Ground-state conditions that use the Hamiltonian: 8 electrons in 6 orbitals of nitric acid with its O1–N bond stretched to 1.95 Å

Nitric acid (HNO₃, SMILES O[N+](=O)[O-], with its heavy atoms numbered from the left), with its O1–N bond stretched from 1.39 to 1.95 Å. It lies in the xy plane. Bond lengths in Å: N–O3 1.18; N–O4 1.17. We keep 8 electrons in 6 delocalized RHF/6-31G orbitals, named by their main parts, and freeze the other 24. Filled in the mean field: 1 = σ(O1–N) − p(O3), 2 = πz(N–O4), 3 = pz(O1), 4 = σ(O1–N) + p(O3). Empty: 5 = σ*(O1–N), 6 = πz*(O3–N–O4).

H = Σ h_pq E_pq + ½ Σ (pq|rs)(E_pq E_rs − δ_qr E_ps), where E_pq = a_p†a_q + b_p†b_q, and a and b annihilate up and down electrons. Our bounds are for this finite model, defined by these rounded integrals, with h_pq = h_qp, (pq|rs) = (qp|rs) = (rs|pq) and all others zero. Repulsion integrals under 8 were replaced by their mean field. All energies are in millihartree.
h11 = −3435, h22 = −2960, h33 = −3115, h44 = −3032, h55 = −3139, h66 = −2897, h14 = −225, h15 = 117, h23 = −41, h26 = 253, h36 = −40, h45 = −99
(11|11) = 526, (11|22) = 347, (11|33) = 347, (11|44) = 452, (11|55) = 477, (11|66) = 455, (22|22) = 603, (22|33) = 232, (22|44) = 282, (22|55) = 360, (22|66) = 492, (33|33) = 755, (33|44) = 342, (33|55) = 479, (33|66) = 236, (44|44) = 511, (44|55) = 402, (44|66) = 393, (55|55) = 529, (55|66) = 412, (66|66) = 557
(12|12) = 9, (13|13) = 8, (14|14) = 156, (15|15) = 132, (16|16) = 22, (23|23) = 23, (25|25) = 8, (26|26) = 142, (34|34) = 11, (35|35) = 20, (45|45) = 114, (46|46) = 12, (56|56) = 17
(11|14) = 12, (11|15) = −84, (11|26) = −94, (11|36) = 8, (11|45) = −53, (22|14) = 18, (22|15) = −85, (22|23) = −63, (22|26) = 95, (22|36) = −29, (22|45) = −35, (33|14) = 135, (33|15) = 96, (33|23) = 78, (33|26) = −14, (33|36) = 39, (33|45) = 159, (44|14) = −85, (44|15) = 23, (44|23) = 13, (44|26) = −67, (44|36) = 9, (44|45) = −53, (55|14) = 90, (55|15) = −38, (55|23) = 20, (55|26) = −53, (55|36) = 15, (55|45) = 38, (66|14) = −27, (66|15) = −108, (66|23) = −38, (66|26) = −48, (66|36) = −10, (66|45) = −86
(12|16) = −13, (12|56) = 10, (13|34) = 9, (13|35) = 12, (14|15) = −25, (14|23) = 18, (14|36) = 8, (14|45) = 90, (15|23) = 25, (15|26) = 36, (15|36) = 8, (15|45) = 69, (16|25) = 9, (16|56) = −15, (23|26) = −25, (23|36) = 11, (23|45) = 27, (26|36) = −21, (26|45) = 31, (34|35) = 14, (36|45) = 11, (46|56) = −10

We want to raise a lower bound on the energy E of the lowest singlet by using that it is an eigenstate, and not just any state. The variational 2-RDM (two-electron reduced density matrix) lower bound, or bootstrap, is a semidefinite program. Its unknowns are the one- and two-body moments (expectation values), and it minimizes ⟨H⟩ under conditions that the true state meets. The moments that it finds, the minimizer, need not be those of any state. They can be taken real, and averaged over spin rotations and the changes of orbitals' signs that leave H unchanged. They obey the sum rules ⟨N⟩ = 8, ⟨E_pq N⟩ = 8⟨E_pq⟩ and ⟨S²⟩ = 0, with ⟨b_p†a_q S₊⟩ = 0 since S₊ = Σ a_p†b_p annihilates a singlet. The usual conditions are ⟨O†O⟩ ≥ 0 for every O that removes two electrons (the P condition), adds two (Q) or moves one (G), and each splits into a singlet and a triplet block by the spin of O. We first tried the removal, attachment and spin-flip conditions below on top of P, Q and G, with thresholds just under the exact ones, but together they closed under 1% of the gap. So, to give them more to do, we start with P alone. At each step we try further conditions, going on to larger ones, up to a limit, if none gains much. We shortlist them by their results, and from that list keep the cheapest that gains at least half as much as the best.

For orbital 1, say, α1 = a1†a1, β1 = b1†b1, α1′ = 1 − α1, n1 = E11, m1 = 2 − n1, S1 is its spin, and z1, s1 and d1 project on zero, single and double occupation. A configuration lists the number of electrons in each orbital. The upper bound comes from a trial state, here the lowest singlet eigenvector, at −15173.996. Its main configurations, with their weights rounded down, are 222200 90.5%, 222020 2.2%, 202202 2.1%, 122120 1.9%, 022220 1.2%, 212201 0.49%. Numbers are computed in floating point unless they are called proved. Proved bounds are rounded outwards. Unproved energies and gains can be off by 1 in their last digit, as we round them so that they add up. Working uses the printed numbers, an expectation value given without working uses the unrounded moments, and a 0 may be a small number rounded.

If O takes the state into sectors whose energies are all at least E + Δ, then ⟨O†[H, O]⟩ ≥ Δ⟨O†O⟩. With O a combination of single annihilators (removal) or creators (attachment), this is a matrix condition on the two-body moments, as in the extended Koopmans theorem. For spin flips, O is a combination of the a_p†b_q, and we add the same inequality for O†, which cancels the three-body terms.

We need proved thresholds Δ. The trial state proves E ≤ −15173.995, and P, Q and G prove these bounds on the neighbouring sectors, all rounded outwards.
Removing an electron gives a doublet, at least −14764.412. So removal energies are at least −14764.412 − (−15173.995) ≥ 409.
Adding an electron gives a doublet, at least −15113.712. So attachment energies are at least −15113.712 − (−15173.995) ≥ 60.
Flipping a spin gives a triplet, at least −15098.317. So spin-flip energies are at least −15098.317 − (−15173.995) ≥ 75.

Step 1. P alone gives −18866.873, which leaves a gap of 3692.877. We show a few of the moments, rounded, in units of 10⁻³. We mostly pick ones that differ a lot from the trial state's, or that a test below depends on.
moment | meaning | trial state | minimizer
m2 | holes in πz(N–O4) | 58 | 1988
z2 | πz(N–O4) empty | 23 | 993
z3 | pz(O1) empty | 1 | 977
m3m4 | holes in pz(O1) times holes in orbital 4 | 3 | −2997
S1·S4 | spin correlation of orbital 1 and orbital 4 | −15 | 2856
S1·S5 | spin correlation of orbital 1 and σ*(O1–N) | −1 | −1117
E51 | an electron from orbital 1 to σ*(O1–N) | 19 | 1554
Against the trial state, the minimizer changes the terms of H that move no electrons by +142.90. Among the others, it saves most on moving an electron from orbital 1 to σ*(O1–N) (−1199.05), then a pair from orbital 1 to orbital 4 (−992.72), then an electron from orbital 4 to σ*(O1–N) (−847.62).

The largest Δ at which each condition holds in the trial state is 545 for removal, 77 for attachment and 88 for spin flips, and in the minimizer 1114, −836 and −1. That leaves out the eigenvectors of the right-hand side's matrix with eigenvalues under 0.0001.

At each step we search separately for broken removal, attachment and spin-flip inequalities, and reserve up to two numbered tests for them in this step, and up to one in each later step, even if other kinds of test promise more. To find the other numbered tests, we scan thousands of simple inequalities at the minimizer, and pick a few that it breaks, favouring short ones with a large estimated gain.

(1) This tests the energy of flipping a spin in orbitals 1, 3, 4 and 5, with O = 5 a1†b3 + 6 a4†b3 + 6 a5†b3. We write out the commutator's largest terms, with the moments as plain numbers, and add the others last.
⟨[O†, [H, O]]⟩ = ⟨−3216 E41n5 − 13280 z3 + 6355 m3 + 3362.25 m3m4 + 5607.5 E51 + 1801 m2m3 + 10065.5 E41 + …⟩ = −3216(−4.6962) − 13280(0.9774) + 6355(1.9768) + 3362.25(−2.9966) + 5607.5(1.5542) + 1801(3.9497) + 10065.5(−0.6806) + (−4576.31) ≈ 9012.05
⟨O†O + OO†⟩ = ⟨36 + (25/2) m1 + (25/2) m3 + 18 m4 − 18 n5 − (25/2) m1m3 − 18 m3m4 + 18 m3n5 + (50/3) S1·S3 + 24 S3·S4 + 24 S3·S5 − 30 E41 + 40 E41m3 − 20 E43E31 − 30 E51 + 40 E51m3 − 20 E53E31 − 36 E54 + 48 E54m3 − 24 E53E34⟩ = 193.6126
With Δ = 75, ⟨[O†, [H, O]]⟩ − Δ⟨O†O + OO†⟩ = 9012.05 − 75(193.6126) = −5508.895, which is impossible. The trial state gives 817.34.

(2) This tests the energy of adding an electron to πz(N–O4), with O = a2†.
⟨O†[H, O]⟩ = ⟨−333.5 m2 − 603 z2 + 178 m2n5 − 110.25 m2m3 − 141 m2m4 − 171.25 m1m2 − 85 E51m2 + …⟩ = −333.5(1.9884) − 603(0.9926) + 178(2.8487) − 110.25(3.9497) − 141(−3.0136) − 171.25(−2.0603) − 85(3.0884) + (−98.83) ≈ −773.66
⟨O†O⟩ = ⟨½ m2⟩ = 0.9942
With Δ = 60, ⟨O†[H, O]⟩ − Δ⟨O†O⟩ = −773.66 − 60(0.9942) ≈ −833.31, which is impossible. The trial state gives 11.94.

(3) The spin of orbital 1 can couple to orbital 4 only while that holds one electron, and S1·S4 is −¾ in a singlet and ¼ in a triplet. So S1·S4 ≤ ¼ s4.
⟨¼ s4 − S1·S4⟩ = ¼(−3958) − 2856 = −3845.5, which is impossible. The trial state gives 21.3.

We can ask that a few orbitals have a positive reduced density matrix, with only the electron numbers and spins that the other orbitals can complete. Its higher moments are new unknowns, shared with any other condition on those orbitals.
A condition's cost is its number of Lagrange multipliers: one for an equation or inequality, and r(r + 1)/2 for each spin block with r rows, which makes 2034 for P, Q and G. Its least eigenvalue is that of its matrix at the current minimizer, in the moments' units, with a row for each distinct product of operators. Its gain is the rise in the bound when we add it and solve again. A density matrix has a row for each allowed state. Higher moments are chosen to make the least eigenvalue as large as possible, even where kept conditions share them.
To search for good orbitals for a type of condition, we estimate the gains of many choices, solve with up to three of the most promising, and list the best. Other candidates may just take the orbitals of a numbered test. In all we solve with 17 conditions, and list 12. From a long list like this one we also drop some at random, but never the best of all.
condition | cost | least eigenvalue | gain
(3) alone | 1 | – | 31.244
(2) alone | 1 | – | 77.731
(1) alone | 1 | – | 57.676
density matrix of {1,4} | 15 | −1953 | 219.541
attachment energies ≥ 60 | 21 | – | 310.075
removal energies ≥ 409 | 21 | – | 0.000
(3) for every choice of orbitals | 30 | – | 31.244
triplet Q | 120 | −999 | 1583.003
singlet Q | 231 | −2988 | 2377.596
triplet G | 666 | −5953 | 2223.516
singlet G | 666 | −11897 | 3620.166
spin-flip energies ≥ 75 | 666 | – | 1171.971
We keep singlet Q, and the gap falls to 1315.281.

Step 2.
moment | meaning | trial state | minimizer
m3m4 | holes in pz(O1) times holes in orbital 4 | 3 | −1731
S3·S4 | spin correlation of pz(O1) and orbital 4 | 0 | −436
E51 | an electron from orbital 1 to σ*(O1–N) | 19 | 174
E51m3 | an electron from orbital 1 to σ*(O1–N), times holes in pz(O1) | 2 | 1713
E62m1 | an electron from πz(N–O4) to πz*(O3–N–O4), times holes in orbital 1 | −6 | −936

(4) This tests the energy of adding an electron to πz(N–O4) and πz*(O3–N–O4), with O = a2† + a6†.
⟨O†[H, O]⟩ = ⟨220 E62m3 + 307 E62m1 + 270.5 E62m4 − 802 m2 + 350.5 n5 + 432.75 m2n6 + 879.5 E62m2 + …⟩ = 220(1.7541) + 307(−0.9363) + 270.5(−0.9998) − 802(0.3117) + 350.5(0.6734) + 432.75(0.4428) + 879.5(0.1984) + (−229.93) ≈ −49.76
⟨O†O⟩ = ⟨1 + ½ m2 − ½ n6 − E62⟩ = 1.3292
With Δ = 60, ⟨O†[H, O]⟩ − Δ⟨O†O⟩ = −49.76 − 60(1.3292) ≈ −129.51, which is impossible. The trial state gives 34.32. Mixing in 129.51/163.83 ≈ 79% of the trial state would repair it, so alone it can close at most that much of the gap.

(5) This tests the amplitude for moving an electron from orbital 1 to σ*(O1–N) with the Q operators u = b1†b3†, v = b3†b4† and w = b3†b5†.
⟨u†u⟩ = ⟨β1′β3′⟩ = ⟨¼ m1m3 + ⅓ S1·S3⟩ = ¼(−461) + ⅓(−115) ≈ −154, which is already impossible
⟨v†v⟩ = ⟨β3′β4′⟩ = ⟨¼ m3m4 + ⅓ S3·S4⟩ = ¼(−1731) + ⅓(−436) ≈ −578, which is already impossible
⟨w†w⟩ = ⟨β3′β5′⟩ = ⟨½ m3 − ¼ m3n5 + ⅓ S3·S5⟩ = ½(33) − ¼(96) + ⅓(−12) = −11.5, which is already impossible
⟨u†v⟩ = ⟨b4†b1β3′⟩ = ⟨⅙ E41m3 + ⅙ E43E31⟩ = ⅙(824) + ⅙(825) ≈ 275
⟨u†w⟩ = ⟨b5†b1β3′⟩ = ⟨⅙ E51m3 + ⅙ E53E31⟩ = ⅙(1713) + ⅙(1711) ≈ 571
⟨v†w⟩ = ⟨−b5†b4β3′⟩ = ⟨−⅙ E54m3 − ⅙ E53E34⟩ = −⅙(590) − ⅙(582) ≈ −195
For O = u − v − w, ⟨O†O⟩ = −154 + (−578) + (−11.5) − 2(275) − 2(571) + 2(−195) = −2825.5, which is impossible. The trial state gives 0.7.

Erdahl's T1 condition is ⟨O†O + OO†⟩ ≥ 0 for any sum O of products of three annihilators. The three-body terms cancel. Braces limit O to some orbitals. The stability condition is ⟨[O†, [H, O]]⟩ ≥ 0 for every combination O of the E_pq, which keeps N and S and so can't lower the energy.
We solve with 15 conditions, and list 11.
condition | cost | least eigenvalue | gain
(5) alone | 1 | – | 537.191
(4) alone | 1 | – | 24.798
removal energies ≥ 409 | 21 | – | 0.000
attachment energies ≥ 60 | 21 | – | 48.592
T1 on {1,3,5} | 37 | −574 | 60.740
density matrix of {1,2,4} | 91 | −133 | 131.686
triplet Q | 120 | −977 | 1176.732
stability condition | 666 | – | 0.000
singlet G | 666 | −2652 | 1300.031
triplet G | 666 | −902 | 636.768
spin-flip energies ≥ 75 | 666 | – | 974.199
We keep triplet Q, and the gap falls to 138.549.

Step 3.
moment | meaning | trial state | minimizer
m3 | holes in pz(O1) | 6 | 591
n6 | electrons in πz*(O3–N–O4) | 64 | 672
n5n6 | electrons in σ*(O1–N) times electrons in πz*(O3–N–O4) | 16 | 648
S3·S6 | spin correlation of pz(O1) and πz*(O3–N–O4) | −3 | −429
E54 | an electron from orbital 4 to σ*(O1–N) | 26 | 119
With K = n5 + n6 electrons excited, ⟨K(K − 1)⟩/⟨K⟩ would be 1 for double excitations alone. It is 1.06 in the trial state and 1.61 in the minimizer, whose excitations come in larger bunches.

(6) This tests the energy of removing an electron from πz(N–O4), pz(O1) and πz*(O3–N–O4), with O = 2 b2 − b3 + 4 b6.
⟨O†[H, O]⟩ = ⟨3228 − 2986 n5n6 − 2490 n6 + 2810 m4n6 + 1926.5 m3n6 + 1172 E54n6 − 1147 E63 + …⟩ = 3228 − 2986(0.648) − 2490(0.6725) + 2810(0.4543) + 1926.5(0.5868) + 1172(0.5586) − 1147(−0.5668) + 1160.66 ≈ 4491.06
⟨O†O⟩ = ⟨5 − 2 m2 − ½ m3 + 8 n6 − 2 E32 + 8 E62 − 4 E63⟩ = 12.2732
With Δ = 409, ⟨O†[H, O]⟩ − Δ⟨O†O⟩ = 4491.06 − 409(12.2732) ≈ −528.68, which is impossible. The trial state gives 1701.16. So alone it can close at most 528.68/2229.84 ≈ 24% of the gap.

(7) An odd number of electrons in pz(O1), σ*(O1–N) and πz*(O3–N–O4) leaves a net spin. With Y = m3 − n5 + n6 − 1 and T = S3 + S5 + S6, Y + 2Tz is odd, so its square is at least 1, and averaging over rotations gives 3Y² + 4T² ≥ 3.
⟨Y²⟩ = ⟨1 − m3 + 3 n5 − n6 + 2 z3 + 2 d5 + 2 d6 − 2 m3n5 + 2 m3n6 − 2 n5n6⟩ = 1000 − 591 + 3(353) − 672 + 2(2) + 2(155) + 2(24) − 2(504) + 2(587) − 2(648) = 28
⟨T²⟩ = ⟨¾ s3 + ¾ s5 + ¾ s6 + 2 S3·S5 + 2 S3·S6 + 2 S5·S6⟩ = ¾(587) + ¾(44) + ¾(624) + 2(5) + 2(−429) + 2(−19) ≈ 55
⟨3Y² + 4T² − 3⟩ = 3(28) + 4(55) − 3000 = −2696, which is impossible. The trial state gives 1356.

We solve with 13 conditions, and list 9.
condition | cost | least eigenvalue | gain
(6) alone | 1 | – | 1.821
removal energies ≥ 409 | 21 | – | 1.976
attachment energies ≥ 60 | 21 | – | 0.251
T1 on {3,4,5} | 37 | −177 | 21.877
(7) for every choice of orbitals | 60 | – | 19.728
density matrix of {4,5,6} | 91 | −27 | 47.358
triplet G | 666 | −22 | 4.308
spin-flip energies ≥ 75 | 666 | – | 38.297
singlet G | 666 | −655 | 131.422
The last addition has raised the gain of removal energies ≥ 409 from 0.000 to 1.976. We keep singlet G, and the gap falls to 7.127.

Step 4. The unit is now 10⁻⁴.
moment | meaning | trial state | minimizer
z2 | πz(N–O4) empty | 230 | 300
m2n5 | holes in πz(N–O4) times electrons in σ*(O1–N) | 130 | 812
n5n6 | electrons in σ*(O1–N) times electrons in πz*(O3–N–O4) | 165 | 930
S4·S5 | spin correlation of orbital 4 and σ*(O1–N) | −36 | −145
E51² | a pair from orbital 1 to σ*(O1–N) | −2217 | −2587
Against the trial state, the minimizer changes the terms of H that move no electrons by +9.16. Among the others, it saves most on moving a pair from orbital 1 to σ*(O1–N) (−4.87), then a pair from πz(N–O4) to πz*(O3–N–O4) (−4.56), then an electron from orbital 4 to σ*(O1–N) (−2.69).
⟨K(K − 1)⟩/⟨K⟩ is 1.74, against 1.06 in the trial state.

(8) W = S2·S6 − S2·S5 vanishes unless πz(N–O4) has an unpaired electron. If only orbital 6 has one too, W ≥ −¾, and if only 5 has, W ≥ −¼. If both have, W is 0 in the quartet and ±½√3 in the doublets. So, rounding down, W ≥ −⅞ s2.
⟨⅞ s2 + S2·S6 − S2·S5⟩ = ⅞(58) + (−122) − 105 ≈ −176, which is impossible. The trial state gives 32. So alone it can close at most 176/208 ≈ 85% of the gap.

(9) An odd number of electrons in σ*(O1–N) leaves a net spin. With Y = n5 − 1 and T = 2 S1 + 2 S4 + S5, Y + 2Tz is odd, so 3Y² + 4T² ≥ 3.
⟨Y²⟩ = ⟨1 − n5 + 2 d5⟩ = 10000 − 1305 + 2(597) = 9889
⟨T²⟩ = ⟨3 s1 + 3 s4 + ¾ s5 + 8 S1·S4 + 4 S1·S5 + 4 S4·S5⟩ = 3(150) + 3(217) + ¾(110) + 8(−120) + 4(−17) + 4(−145) = −424.5
⟨3Y² + 4T² − 3⟩ = 3(9889) + 4(−424.5) − 30000 = −2031, which is impossible. The trial state gives 196.

We solve with 13 conditions, and list 9.
condition | cost | least eigenvalue | gain
(8) alone | 1 | – | 0.482
removal energies ≥ 409 | 21 | – | 0.000
attachment energies ≥ 60 | 21 | – | 0.000
T1 on {2,4,6} | 37 | −61 | 0.216
(9) for every choice of orbitals | 60 | – | 0.825
density matrix of {2,5,6} | 91 | −24 | 1.759
(8) for every choice of orbitals | 120 | – | 0.579
triplet G | 666 | −227 | 2.929
spin-flip energies ≥ 75 | 666 | – | 0.052
The last addition has cut the gain of spin-flip energies ≥ 75 from 38.297 to 0.052. We keep the density matrix of {2,5,6}, and the gap falls to 5.368.

Step 5.
moment | meaning | trial state | minimizer
d6 | πz*(O3–N–O4) doubly occupied | 251 | 322
n5n6 | electrons in σ*(O1–N) times electrons in πz*(O3–N–O4) | 165 | 528
S3·S6 | spin correlation of pz(O1) and πz*(O3–N–O4) | −28 | −110
E51² | a pair from orbital 1 to σ*(O1–N) | −2217 | −2517
E52E64 | electrons from πz(N–O4) to σ*(O1–N) and from orbital 4 to πz*(O3–N–O4) | 277 | 597
⟨K(K − 1)⟩/⟨K⟩ is 1.35, against 1.06 in the trial state.

(10) The spin of πz*(O3–N–O4) can't pair fully with πz(N–O4) and pz(O1) at once. They have spin j ≤ 1, and its product with a spin ½ is at least −(j + 1)/2. So S6·(S2 + S3) ≥ −s6.
⟨s6 + S2·S6 + S3·S6⟩ = 139 + (−73) + (−110) = −44, which is impossible. The trial state gives 47. So alone it can close at most 44/91 ≈ 48% of the gap.

T2 is like T1, but for products of a creator followed by two annihilators. T2′ extends T2 by letting each of its two squares add its own single annihilators, on any of the same orbitals, to O. Three sets in braces give the orbitals for each of O's three factors.
We solve with 27 conditions, and list 12.
condition | cost | least eigenvalue | gain
(10) alone | 1 | – | 0.104
density matrix of {3,6} | 15 | −9.3 | 0.177
removal energies ≥ 409 | 21 | – | 0.000
attachment energies ≥ 60 | 21 | – | 0.000
T1 on {2,4,6} | 37 | −28 | 0.039
T1 on {2,6}{1,4,5}{2,3,6} | 345 | −120 | 1.123
T2′ on {1,4,5}†{6}{1,4,5} | 396 | −135 | 0.888
density matrix of {1,4,5,6} | 507 | −8.1 | 2.776
triplet G | 666 | −88 | 1.329
spin-flip energies ≥ 75 | 666 | – | 0.000
T1 on {1,2,4,5,6} | 875 | −112 | 1.144
T2 on {1,4}†{1,4,5}{2,4,5,6} | 991 | −113 | 1.238
We keep the density matrix of {1,4,5,6}, and the gap falls to 2.592.

How much does the threshold matter? The least spin-flip energy, from the sectors' lowest eigenvalues, is 86.6. We impose the spin-flip condition with several thresholds, valid or not.
Δ | bound at the start | with our other additions
−25 | −18866.871 | −15176.588
75 | −17694.902 | −15176.588
92 | −17415.550 | −15176.558
137 | −16772.364 | over 100 above the trial state
187 | −16165.314 | over 100 above the trial state
From Δ = 137 on, a result lies above the trial state's −15173.996. So a threshold that is only guessed can give a false bound.

Our five additions cost 1615. Leaving out each addition in turn would lose 11.107, 1.368, 43.934, 0.341 and 2.776. For comparison, P, Q and G leave 4.198 alone, or 0.165 with all of T2′.

For the conditions that we kept, the Lagrange multipliers write H as a constant plus terms with nonnegative expectation values (a sum-of-squares certificate, too long to print). Rounding them and the trial state, checking in exact arithmetic and rounding the result outwards proves −15176.589 ≤ E ≤ −15173.995.
Evaluating the certificate in the trial state shows where the remaining gap is, rounded so as to add up: 0.138 in P, 0.424 in singlet Q, 0.150 in triplet Q, 1.406 in singlet G, 0.190 in the density matrix of {2,5,6} and 0.284 in the density matrix of {1,4,5,6}.